# A lower bound that keeps the on-site repulsion, by freezing one spin at a time: the π electrons of the cation C1=N[CH+]1

The cation C₂H₂N⁺ (SMILES C1=N[CH+]1, with its heavy atoms numbered from the left). Bond lengths in Å: C1–N, N–C3 1.33; C1–C3 1.37. We keep 2 electrons in 3 atom-centred combinations of RHF/6-31G* orbitals, and freeze the other 18. They are 1 = p(C1), 2 = p(N), 3 = p(C3). Only the Coulomb integrals (pp|qq) are kept, and the mean field of the others is included in h.

H = Σ h_pq E_pq + ½ Σ (pq|rs) (E_pq E_rs − δ_qr E_ps), where E_pq = a†_p↑ a_q↑ + a†_p↓ a_q↓. It is defined by these rounded integrals, in units of 10 millihartree, with h_pq = h_qp and (pq|rs) = (qp|rs) = (rs|pq). Any others are zero.
h11 = −100, h22 = −113, h33 = −100, h12 = −13, h13 = −12, h23 = −13
(11|11) = 64, (11|22) = 35, (11|33) = 33, (22|22) = 76, (22|33) = 35, (33|33) = 64

Proved bounds are rounded outwards, gaps and percentages come from the printed bounds, and a number after “at most” is rounded up. Means, estimates and other approximate numbers below are rounded one at a time, so a list of them can miss its exact total in the last digit, and one that shows as zero may just be small.

The aim is to bound the lowest energy E of 2 electrons from below, by an argument whose matrices have only one row for each orbital. Write n1 = E_11, T12 = E_12 + E_21 and so on, and |A|² = A†A.

## A trial state

For an upper bound use a Gutzwiller state ψ. Start from the determinant with these molecular orbitals, given as unnormalized combinations of orbitals 1 to 3:
two electrons in (4, 5, 4)
Expand it in occupations of the original orbitals, and multiply each term by g_p for every doubly occupied p, with g = (0.7, 0.6, 0.7).
Summing exactly over its 9 determinants gives, for the occupations and the main hops,
⟨n1⟩ ≈ 0.60, ⟨n2⟩ ≈ 0.79, ⟨n3⟩ ≈ 0.60, ⟨T12⟩ ≈ 1.30, ⟨T13⟩ ≈ 1.17, ⟨T23⟩ ≈ 1.30
The one-electron part of H has the mean −258.282 and the repulsion 40.981, both rounded up, so E ≤ −217.30.

## Dropping the fluctuations

Measure the charges from round values near their means, δn = n − (0.6, 0.8, 0.6), and let W = ½ Σ (pp|qq) δn_p δn_q, summed over all p and q. Then
H − W = −92.84 − 45.8 n1 − 48.2 n2 − 45.8 n3 − 13 T12 − 12 T13 − 13 T23
Call the matrix of this one-electron operator F. Its eigenvalues, rounded down and checked exactly, are −72.01, −34 and −33.8. The Coulomb matrix (pp|qq) is positive definite, so dropping W and filling the lowest levels gives Onsager's bound, E ≥ −92.84 − 2·72.01 = −236.86.

That is about 19.56 below the upper bound, and ⟨W⟩ in ψ accounts for 17.02 of it, because hopping keeps the charges fluctuating:
⟨δn1²⟩ ≈ 0.34, ⟨δn2²⟩ ≈ 0.34, ⟨δn3²⟩ ≈ 0.34

## How much on-site repulsion can be kept

The next argument can handle on-site terms ½ u_p δn_p², so take as much of them out of W as leaves the rest a sum of squares. Then Σ u_p c_p² can't exceed Σ (pp|qq) c_p c_q for any charges c that add up to zero. The tightest limits from moving one charge between two orbitals, along with the tightest for each orbital, are
u1 + u2 ≤ 70, u1 + u3 ≤ 62
Each unit of u_p gains about ½ ⟨δn_p²⟩, and the estimates here use unrounded values. Equal values can go up to about 31.0, for an estimated gain of 15.7. By this estimate, it is better to spend where the fluctuation is largest for its coefficient in these limits. Within the limits from every possible c, we maximize a weighted sum of the √(u_p + ū), where ū is the limit for equal values. We try weighting by the fluctuations, and then by how fast each u_p raises the next argument's bound, and keep the u with the higher bound. Tuning numerically gives
u = (30, 38, 30), with an estimated gain of 16.5.
The δn add up to zero, so eliminate δn3 from W′ = W − ½ Σ u_p δn_p² and complete the square in each of the others in turn. The weights are about 1.0 and 0.75, both positive, so W′ ≥ 0, and dropping it leaves a Hubbard model.

## Freezing one spin at a time

Let z_p = n_p − 1 and s_pσ = 2 a†_pσ a_pσ − 1, which is ±1. Then ½ u_p z_p² = Δ_p (1 + s_p↑ s_p↓), with Δ = u/4. Following Langer and Mattis, give half of this interaction to each spin. The up electrons then move in a potential ±Δ_p that the down electrons set:
K↑ = Σ M_pq (a†_p↑ a_q↑ − ½ δ_pq), with M_pq = f_pq + δ_pq Δ_p s_p↓,
and likewise for K↓. Off the diagonal, f = F. On it, f_pp = F_pp − u_p z̄_p − μ − v_p, where z̄ = z − δn is roughly the mean of z, and μ is a chemical potential, which is tuned, and usually puts zero between the filled and empty eigenvalues of f, or near a half-filled one. The terms v_p z_p are held back to cancel ones that the squares will produce, so v is adjusted to match those, both before and after the squares are rounded. Take
Δ = (7.5, 9.5, 7.5)
z̄ = (−0.4, −0.2, −0.4)
μ = −52
v = (3.2, 1.9, 3.4)
Then f has the diagonal (15, 9.5, 14.8). The constant gains tr F + Σ Δ + ½ Σ u z̄² + μ Σ z, and becomes −92.84 − 139.8 + 24.5 + 5.56 + 52 = −150.58. So
H ≥ K↑ + K↓ − 150.58 + 3.2 z1 + 1.9 z2 + 3.4 z3

For two vectors χ and φ, let C = Σ χ_p a_p↑ and B = Σ (Mφ)_p a_p↑. The s_p↓ commute with every a_q↑, so B†B + BB† is just |Mφ|², and the terms with six fermion operators cancel between these two squares:
|wC + B|² + |wC† − B†|² = w² |χ|² + |Mφ|² + w ([C†, B] + [B†, C])
If the χ and φ run over dual bases, the commutators add up to 4K↑. Since s² = 1, |Mφ|² = φ·Qφ + 2 Σ Δ_p φ_p (fφ)_p s_p↓, where Q = f² + Δ². So, dividing by 4w and adding the two spins,
K↑ + K↓ ≥ −Σ (w |χ|² + φ·Qφ/w)/2 − Σ r_p z_p, with r_p = Δ_p Σ φ_p (fφ)_p/w,
where the unlabelled sums run over the basis, and each member has its own w > 0. Call the first sum the cost. The lower triangle of Q, rounded, is
1: 594
2: −163, 519
3: −189, −160, 588

## Choosing the basis

The simplest choice makes χ = φ each orbital in turn, with w = √Q_pp. The cost is then about 24.4 + 22.8 + 24.3 = 71.5, which would give about −222.1 if the terms in z still cancelled. That wastes the off-diagonal part of Q. Replacing the basis vector φ⁽ᵏ⁾ by φ⁽ᵏ⁾ − x φ⁽ʲ⁾, and χ⁽ʲ⁾ by χ⁽ʲ⁾ + x χ⁽ᵏ⁾, keeps the bases dual. To second order it is best at x = Q_jk/(w_j (w_j + w_k)), where it gains Q_jk²/(2 w_j w_k (w_j + w_k)). These are the pairs with a Q_jk that is not rounded to zero, or the twelve largest if there are more, worked out from the unrounded Q.

| j, k | x | estimated gain |
| --- | --- | --- |
| 1, 2 | −0.14 | 0.50 |
| 1, 3 | −0.16 | 0.62 |
| 2, 3 | −0.15 | 0.49 |

No basis can bring the cost below the trace of √Q, which is about 69.3. That is reached when Σ w χχᵀ = √Q, so take the χ from completing squares in √Q, which to first order gives the x above. We choose the basis before the last adjustment of v, and so with a Q slightly different from the one shown. The dual vectors φ form a triangular matrix. Round it to one decimal, move entries below its diagonal by 0.1 where that lowers the cost, and drop those that gain almost nothing. The χ are then the exact duals of the φ, and are shown rounded. Each w is near √(φ·Qφ/|χ|²), and each cost (w |χ|² + φ·Qφ/w)/2 is rounded up.

| φ | χ | φ·Qφ | w | cost |
| --- | --- | --- | --- | --- |
| (1, 0, 0) | (1, −0.2, −0.16) | 594 | 24 | 25.17 |
| (0.2, 1, 0) | (0, 1, −0.2) | 477.3 | 21 | 22.29 |
| (0.2, 0.2, 1) | (0, 0, 1) | 480.4 | 22 | 21.92 |

They give r ≈ (3.18, 1.94, 3.34). Since |z_p| ≤ 1, what is left of Σ (v_p − r_p) z_p is at least −0.12. Hence
E ≥ −150.58 − 25.17 − 22.29 − 21.92 − 0.12 = −220.08
which closes 86% of the gap between Onsager's bound and the upper bound.

## Where the slack is

The lower bound is at most 2.78 below the upper bound. Evaluating each nonnegative part in ψ shows where that slack lies.

| part | slack |
| --- | --- |
| W′, the repulsion that was dropped | 0.51 |
| the squares of the first row | 0.84 |
| the squares of the second row | 0.71 |
| the squares of the third row | 0.61 |
| rounding, and the leftover terms in z | 0.11 |

## Result

So −220.08 ≤ E ≤ −217.30 is proved for this Hamiltonian. The window is 2.78 wide (about 28 millihartree). Diagonalizing in floating point gives E ≈ −217.31, which isn't part of the proof.

# The same method for the π electrons of the cation C1=N[CH+]1 with its C1–C3 bond stretched to 1.80 Å

The cation C₂H₂N⁺ (SMILES C1=N[CH+]1, with its heavy atoms numbered from the left), with its C1–C3 bond stretched from 1.37 to 1.80 Å. Bond lengths in Å: C1–N, N–C3 1.33. We keep 2 electrons in 3 atom-centred combinations of RHF/6-31G* orbitals, and freeze the other 18. They are 1 = p(C1), 2 = p(N), 3 = p(C3). Only the Coulomb integrals (pp|qq) are kept, and the mean field of the others is included in h.

H = Σ h_pq E_pq + ½ Σ (pq|rs) (E_pq E_rs − δ_qr E_ps), where E_pq = a†_p↑ a_q↑ + a†_p↓ a_q↓. It is defined by these rounded integrals, in units of 10 millihartree, with h_pq = h_qp and (pq|rs) = (qp|rs) = (rs|pq). Any others are zero.
h11 = −94, h22 = −119, h33 = −94, h12 = −14, h13 = −4, h23 = −14
(11|11) = 63, (11|22) = 35, (11|33) = 27, (22|22) = 75, (22|33) = 35, (33|33) = 63

The aim is to bound the lowest energy E of 2 electrons from below, by an argument whose matrices have only one row for each orbital.

## A trial state

For an upper bound use a Gutzwiller state ψ. Start from the determinant with these molecular orbitals, given as unnormalized combinations of orbitals 1 to 3:
two electrons in (3, 5, 3)
Expand it in occupations of the original orbitals, and multiply each term by g_p for every doubly occupied p, with g = (0.6, 0.7, 0.6).
Summing exactly over its 9 determinants gives, for the occupations and the main hops,
⟨n1⟩ ≈ 0.47, ⟨n2⟩ ≈ 1.06, ⟨n3⟩ ≈ 0.47, ⟨T12⟩ ≈ 1.34, ⟨T23⟩ ≈ 1.34
The one-electron part of H has the mean −255.686 and the repulsion 43.824, both rounded up, so E ≤ −211.86.

## Dropping the fluctuations

Measure the charges from round values near their means, δn = n − (0.5, 1, 0.5), and let W = ½ Σ (pp|qq) δn_p δn_q, summed over all p and q. Then
H − W = −95 − 45.5 n1 − 46.5 n2 − 45.5 n3 − 14 T12 − 4 T13 − 14 T23
Its eigenvalues, rounded down and checked exactly, are −67.86, −41.5 and −28.15. The Coulomb matrix (pp|qq) is positive definite, so dropping W and filling the lowest levels gives Onsager's bound, E ≥ −95 − 2·67.86 = −230.72.

That is about 18.86 below the upper bound, and ⟨W⟩ in ψ accounts for 16.38 of it, because hopping keeps the charges fluctuating:
⟨δn1²⟩ ≈ 0.29, ⟨δn2²⟩ ≈ 0.37, ⟨δn3²⟩ ≈ 0.29

## How much on-site repulsion can be kept

The next argument can handle on-site terms ½ u_p δn_p², so take as much of them out of W as leaves the rest a sum of squares. Then Σ u_p c_p² can't exceed Σ (pp|qq) c_p c_q for any charges c that add up to zero. The tightest limits from moving one charge between two orbitals, along with the tightest for each orbital, are
u1 + u2 ≤ 68, u2 + u3 ≤ 68
W is smallest on a pattern of charges near c = (−1, 2, −1), which gives the limit u1 + 4 u2 + u3 ≤ 200.
Equal values can go up to about 33.3, for an estimated gain of 15.8. Tuning numerically gives
u = (35, 31, 35), with an estimated gain of 15.9.
The δn add up to zero, so eliminate δn3 from W′ = W − ½ Σ u_p δn_p² and complete the square in each of the others in turn. The weights are about 1.0 and 0.75, both positive, so W′ ≥ 0, and dropping it leaves a Hubbard model.

## Freezing one spin at a time

Take
Δ = (8.75, 7.75, 8.75)
z̄ = (−0.5, 0, −0.5)
μ = −50
v = (5.4, −0.8, 5.1)
Then f has the diagonal (16.6, 4.3, 16.9). The constant gains tr F + Σ Δ + ½ Σ u z̄² + μ Σ z, and becomes −95 − 137.5 + 25.25 + 8.75 + 50 = −148.5. So
H ≥ K↑ + K↓ − 148.5 + 5.4 z1 − 0.8 z2 + 5.1 z3

The lower triangle of Q, rounded, is
1: 564
2: −237, 471
3: 62, −241, 574

## Choosing the basis

The simplest choice makes χ = φ each orbital in turn, with w = √Q_pp. The cost is then about 23.8 + 21.7 + 24.0 = 69.5, which would give about −218.0 if the terms in z still cancelled. That wastes the off-diagonal part of Q. These are the pairs with a Q_jk that is not rounded to zero, or the twelve largest if there are more, worked out from the unrounded Q.

| j, k | x | estimated gain |
| --- | --- | --- |
| 1, 2 | −0.22 | 1.20 |
| 1, 3 | 0.05 | 0.07 |
| 2, 3 | −0.24 | 1.22 |

No basis can bring the cost below the trace of √Q, which is about 66.8. That is reached when Σ w χχᵀ = √Q, so take the χ from completing squares in √Q, which to first order gives the x above.

| φ | χ | φ·Qφ | w | cost |
| --- | --- | --- | --- | --- |
| (1, 0, 0) | (1, −0.2, 0.06) | 564 | 23 | 24.27 |
| (0.2, 1, 0) | (0, 1, −0.3) | 398.5 | 19 | 20.85 |
| (0, 0.3, 1) | (0, 0, 1) | 472 | 22 | 21.73 |

They give r ≈ (5.33, −0.73, 5.05). Since |z_p| ≤ 1, what is left of Σ (v_p − r_p) z_p is at least −0.19. Hence
E ≥ −148.5 − 24.27 − 20.85 − 21.73 − 0.19 = −215.54
which closes 80% of the gap between Onsager's bound and the upper bound.

## Where the slack is

The lower bound is at most 3.68 below the upper bound.

| part | slack |
| --- | --- |
| W′, the repulsion that was dropped | 0.48 |
| the squares of the first row | 1.26 |
| the squares of the second row | 0.40 |
| the squares of the third row | 1.40 |
| rounding, and the leftover terms in z | 0.14 |

## Result

So −215.54 ≤ E ≤ −211.86 is proved for this Hamiltonian. The window is 3.68 wide (about 37 millihartree). Diagonalizing in floating point gives E ≈ −211.88, which isn't part of the proof.

# The same method for the out-of-plane π electrons of the cation C1=N[CH+]1 with its C1–C3 bond stretched to 2.20 Å

The cation C₂H₂N⁺ (SMILES C1=N[CH+]1, with its heavy atoms numbered from the left), with its C1–C3 bond stretched from 1.37 to 2.20 Å. Bond lengths in Å: C1–N, N–C3 1.19. We keep 2 electrons in 3 atom-centred combinations of RHF/6-31G* orbitals, and freeze the other 18. They are 1 = p(C1), 2 = p(N), 3 = p(C3). Only the Coulomb integrals (pp|qq) are kept, and the mean field of the others is included in h.

H = Σ h_pq E_pq + ½ Σ (pq|rs) (E_pq E_rs − δ_qr E_ps), where E_pq = a†_p↑ a_q↑ + a†_p↓ a_q↓. It is defined by these rounded integrals, in units of 10 millihartree, with h_pq = h_qp and (pq|rs) = (qp|rs) = (rs|pq). Any others are zero.
h11 = −95, h22 = −122, h33 = −95, h12 = −18, h13 = 2, h23 = −18
(11|11) = 64, (11|22) = 38, (11|33) = 22, (22|22) = 77, (22|33) = 38, (33|33) = 64

The aim is to bound the lowest energy E of 2 electrons from below, by an argument whose matrices have only one row for each orbital.

## A trial state

For an upper bound use a Gutzwiller state ψ. Start from the determinant with these molecular orbitals, given as unnormalized combinations of orbitals 1 to 3:
two electrons in (7, 10, 7)
Expand it in occupations of the original orbitals, and multiply each term by g_p for every doubly occupied p, with g = (0.5, 0.9, 0.5).
Summing exactly over its 9 determinants gives, for the occupations and the main hops,
⟨n1⟩ ≈ 0.47, ⟨n2⟩ ≈ 1.06, ⟨n3⟩ ≈ 0.47, ⟨T12⟩ ≈ 1.36, ⟨T23⟩ ≈ 1.36
The one-electron part of H has the mean −265.84 and the repulsion 46.02, both rounded up, so E ≤ −219.82.

## Dropping the fluctuations

Measure the charges from round values near their means, δn = n − (0.5, 1, 0.5), and let W = ½ Σ (pp|qq) δn_p δn_q, summed over all p and q. Then
H − W = −98 − 46 n1 − 45.5 n2 − 46 n3 − 18 T12 + 2 T13 − 18 T23
Its eigenvalues, rounded down and checked exactly, are −70.22, −48 and −19.29. The Coulomb matrix (pp|qq) is positive definite, so dropping W and filling the lowest levels gives Onsager's bound, E ≥ −98 − 2·70.22 = −238.44.

That is about 18.62 below the upper bound, and ⟨W⟩ in ψ accounts for 16.81 of it, because hopping keeps the charges fluctuating:
⟨δn1²⟩ ≈ 0.29, ⟨δn2²⟩ ≈ 0.42, ⟨δn3²⟩ ≈ 0.29

## How much on-site repulsion can be kept

The next argument can handle on-site terms ½ u_p δn_p², so take as much of them out of W as leaves the rest a sum of squares. Then Σ u_p c_p² can't exceed Σ (pp|qq) c_p c_q for any charges c that add up to zero. The tightest limits from moving one charge between two orbitals, along with the tightest for each orbital, are
u1 + u2 ≤ 65, u2 + u3 ≤ 65
W is smallest on a pattern of charges near c = (−1, 2, −1), which gives the limit u1 + 4 u2 + u3 ≤ 176.
Equal values can go up to about 29.3, for an estimated gain of 14.5. Tuning numerically gives
u = (41, 22, 41), with an estimated gain of 16.3.
The δn add up to zero, so eliminate δn3 from W′ = W − ½ Σ u_p δn_p² and complete the square in each of the others in turn. The weights are about 1.0 and 0.75, both positive, so W′ ≥ 0, and dropping it leaves a Hubbard model.

## Freezing one spin at a time

Take
Δ = (10.25, 5.5, 10.25)
z̄ = (−0.5, 0, −0.5)
μ = −54
v = (6.2, −0.9, 6)
Then f has the diagonal (22.3, 9.4, 22.5). The constant gains tr F + Σ Δ + ½ Σ u z̄² + μ Σ z, and becomes −98 − 137.5 + 26 + 10.25 + 54 = −145.25. So
H ≥ K↑ + K↓ − 145.25 + 6.2 z1 − 0.9 z2 + 6 z3

The lower triangle of Q, rounded, is
1: 930
2: −607, 767
3: 414, −610, 939

## Choosing the basis

The simplest choice makes χ = φ each orbital in turn, with w = √Q_pp. The cost is then about 30.5 + 27.7 + 30.6 = 88.8, which would give about −234.1 if the terms in z still cancelled. That wastes the off-diagonal part of Q. These are the pairs with a Q_jk that is not rounded to zero, or the twelve largest if there are more, worked out from the unrounded Q.

| j, k | x | estimated gain |
| --- | --- | --- |
| 1, 2 | −0.34 | 3.74 |
| 1, 3 | 0.22 | 1.50 |
| 2, 3 | −0.38 | 3.76 |

No basis can bring the cost below the trace of √Q, which is about 79.4. That is reached when Σ w χχᵀ = √Q, so take the χ from completing squares in √Q, which to first order gives the x above.

| φ | χ | φ·Qφ | w | cost |
| --- | --- | --- | --- | --- |
| (1, 0, 0) | (1, −0.4, 0.2) | 930.4 | 28 | 33.42 |
| (0.4, 1, 0) | (0, 1, −0.5) | 430 | 19 | 23.2 |
| (0, 0.5, 1) | (0, 0, 1) | 521 | 23 | 22.83 |

They give r ≈ (6.204, −0.953, 6.016). Since |z_p| ≤ 1, what is left of Σ (v_p − r_p) z_p is at least −0.08. Hence
E ≥ −145.25 − 33.42 − 23.2 − 22.83 − 0.08 = −224.78
which closes 73% of the gap between Onsager's bound and the upper bound.

## Where the slack is

The lower bound is at most 4.96 below the upper bound.

| part | slack |
| --- | --- |
| W′, the repulsion that was dropped | 0.49 |
| the squares of the first row | 1.72 |
| the squares of the second row | 0.78 |
| the squares of the third row | 1.85 |
| rounding, and the leftover terms in z | 0.11 |
| rounding of the total and of the rows above | 0.01 |

## Result

So −224.78 ≤ E ≤ −219.82 is proved for this Hamiltonian. The window is 4.96 wide (about 50 millihartree). Diagonalizing in floating point gives E ≈ −219.89, which isn't part of the proof.

# The same method for 4 electrons in 4 orbitals of the penta-2,4-dieniminium ion with its C3–H10 bond stretched to 1.40 Å

The penta-2,4-dieniminium ion (C₅H₈N⁺, SMILES C=C/C=C/C=[NH2+], with its heavy atoms numbered from the left), with its C3–H10 bond stretched from 1.08 to 1.40 Å. Bond lengths in Å: C3–C4 1.37; C5–N 1.30. We keep 4 electrons in 4 atom-centred combinations of RHF/6-31G orbitals, and freeze the other 40. They are 1 = p(C3), 2 = p(C4), 3 = p(C5), 4 = p(N). Only the Coulomb integrals (pp|qq) are kept, and the mean field of the others is included in h.

H = Σ h_pq E_pq + ½ Σ (pq|rs) (E_pq E_rs − δ_qr E_ps), where E_pq = a†_p↑ a_q↑ + a†_p↓ a_q↓. It is defined by these rounded integrals, in units of 10 millihartree, with h_pq = h_qp and (pq|rs) = (qp|rs) = (rs|pq). Any others are zero.
h11 = −102, h22 = −136, h33 = −147, h44 = −165, h12 = −16, h14 = 1, h23 = −14, h24 = 1, h34 = −15
(11|11) = 59, (11|22) = 32, (11|33) = 20, (11|44) = 14, (22|22) = 61, (22|33) = 32, (22|44) = 21, (33|33) = 63, (33|44) = 34, (44|44) = 70

The aim is to bound the lowest energy E of 4 electrons from below, by an argument whose matrices have only one row for each orbital.

## A trial state

For an upper bound use a Gutzwiller state ψ. Start from the determinant with these molecular orbitals, given as unnormalized combinations of orbitals 1 to 4:
two electrons in each of (−3, −1, 7, 20) and (16, 20, 10, −1)
Expand it in occupations of the original orbitals, and multiply each term by g_p for every doubly occupied p, with g = (0.55, 0.85, 0.8, 0.55).
Summing exactly over its 36 determinants gives, for the occupations and the main hops,
⟨n1⟩ ≈ 0.68, ⟨n2⟩ ≈ 1.12, ⟨n3⟩ ≈ 0.71, ⟨n4⟩ ≈ 1.50, ⟨T12⟩ ≈ 1.61, ⟨T23⟩ ≈ 0.97, ⟨T34⟩ ≈ 1.49
The one-electron part of H has the mean −634.80 and the repulsion 183.75, both rounded up, so E ≤ −451.05.

## Dropping the fluctuations

Measure the charges from round values near their means, δn = n − (0.7, 1.1, 0.7, 1.5), and let W = ½ Σ (pp|qq) δn_p δn_q, summed over all p and q. Then
H − W = −289.675 − 20 n1 − 23.1 n2 − 34.2 n3 − 38.3 n4 − 16 T12 + T14 − 14 T23 + T24 − 15 T34
Its eigenvalues, rounded down and checked exactly, are −54.66, −39.16, −20.14 and −1.66. The Coulomb matrix (pp|qq) is positive definite, so dropping W and filling the lowest levels gives Onsager's bound, E ≥ −289.675 − 2·54.66 − 2·39.16 = −477.315.

That is about 26.27 below the upper bound, and ⟨W⟩ in ψ accounts for 22.21 of it, because hopping keeps the charges fluctuating:
⟨δn1²⟩ ≈ 0.32, ⟨δn2²⟩ ≈ 0.38, ⟨δn3²⟩ ≈ 0.37, ⟨δn4²⟩ ≈ 0.29

## How much on-site repulsion can be kept

The next argument can handle on-site terms ½ u_p δn_p², so take as much of them out of W as leaves the rest a sum of squares. Then Σ u_p c_p² can't exceed Σ (pp|qq) c_p c_q for any charges c that add up to zero. The tightest limits from moving one charge between two orbitals, along with the tightest for each orbital, are
u1 + u2 ≤ 56, u2 + u3 ≤ 60, u3 + u4 ≤ 65
W is smallest on a pattern of charges near c = (−1, 2, −2, 1), which gives the limit u1 + 4 u2 + 4 u3 + u4 ≤ 241.
Equal values can go up to about 23.8, for an estimated gain of 16.3. Tuning numerically gives
u = (34, 17, 22, 36), with an estimated gain of 18.1.
With these values, the rest of W is smallest on a pattern of charges near c = (−1, 1, −1, 1), which gives the limit u1 + u2 + u3 + u4 ≤ 111.
The δn add up to zero, so eliminate δn4 from W′ = W − ½ Σ u_p δn_p² and complete the square in each of the others in turn. The weights are about 16, 2.5 and 0.42, all positive, so W′ ≥ 0, and dropping it leaves a Hubbard model.

## Freezing one spin at a time

Take
Δ = (8.5, 4.25, 5.5, 9)
z̄ = (−0.3, 0.1, −0.3, 0.5)
μ = −30
v = (4.5, 0, 1.2, −6.2)
Then f has the diagonal (15.7, 5.2, 1.2, −20.1). The constant gains tr F + Σ Δ + ½ Σ u z̄² + μ Σ z, and becomes −289.675 − 115.6 + 27.25 + 7.105 = −370.92. So
H ≥ K↑ + K↓ − 370.92 + 4.5 z1 + 1.2 z3 − 6.2 z4

The lower triangle of Q, rounded, is
1: 576
2: −333, 498
3: 209, −105, 453
4: −20, 179, 270, 712

## Choosing the basis

The simplest choice makes χ = φ each orbital in turn, with w = √Q_pp. The cost is then about 24.0 + 22.3 + 21.3 + 26.7 = 94.3, which would give about −465.2 if the terms in z still cancelled. That wastes the off-diagonal part of Q. These are the pairs with a Q_jk that is not rounded to zero, or the twelve largest if there are more, worked out from the unrounded Q.

| j, k | x | estimated gain |
| --- | --- | --- |
| 1, 2 | −0.30 | 2.24 |
| 1, 3 | 0.19 | 0.94 |
| 1, 4 | −0.02 | 0.01 |
| 2, 3 | −0.11 | 0.26 |
| 2, 4 | 0.16 | 0.55 |
| 3, 4 | 0.26 | 1.33 |

No basis can bring the cost below the trace of √Q, which is about 88.1. That is reached when Σ w χχᵀ = √Q, so take the χ from completing squares in √Q, which to first order gives the x above.

| φ | χ | φ·Qφ | w | cost |
| --- | --- | --- | --- | --- |
| (1, 0, 0, 0) | (1, −0.3, 0.2, 0) | 576 | 23 | 25.52 |
| (0.3, 1, 0, 0) | (0, 1, 0, 0.2) | 349.9 | 18 | 19.08 |
| (−0.2, 0, 1, 0) | (0, 0, 1, 0.3) | 392 | 19 | 20.68 |
| (0, −0.2, −0.3, 1) | (0, 0, 0, 1) | 527 | 23 | 22.96 |

They give r ≈ (4.48, −0.06, 1.25, −6.18). Since |z_p| ≤ 1, what is left of Σ (v_p − r_p) z_p is at least −0.15. Hence
E ≥ −370.92 − 25.52 − 19.08 − 20.68 − 22.96 − 0.15 = −459.31
which closes 69% of the gap between Onsager's bound and the upper bound.

## Where the slack is

The lower bound is at most 8.26 below the upper bound.

| part | slack |
| --- | --- |
| W′, the repulsion that was dropped | 4.08 |
| the squares of the first row | 1.05 |
| the squares of the second row | 0.62 |
| the squares of the third row | 0.67 |
| the squares of the fourth row | 1.64 |
| rounding, and the leftover terms in z | 0.18 |
| rounding of the total and of the rows above | 0.02 |

## Result

So −459.31 ≤ E ≤ −451.05 is proved for this Hamiltonian. The window is 8.26 wide (about 83 millihartree). Diagonalizing in floating point gives E ≈ −451.28, which isn't part of the proof.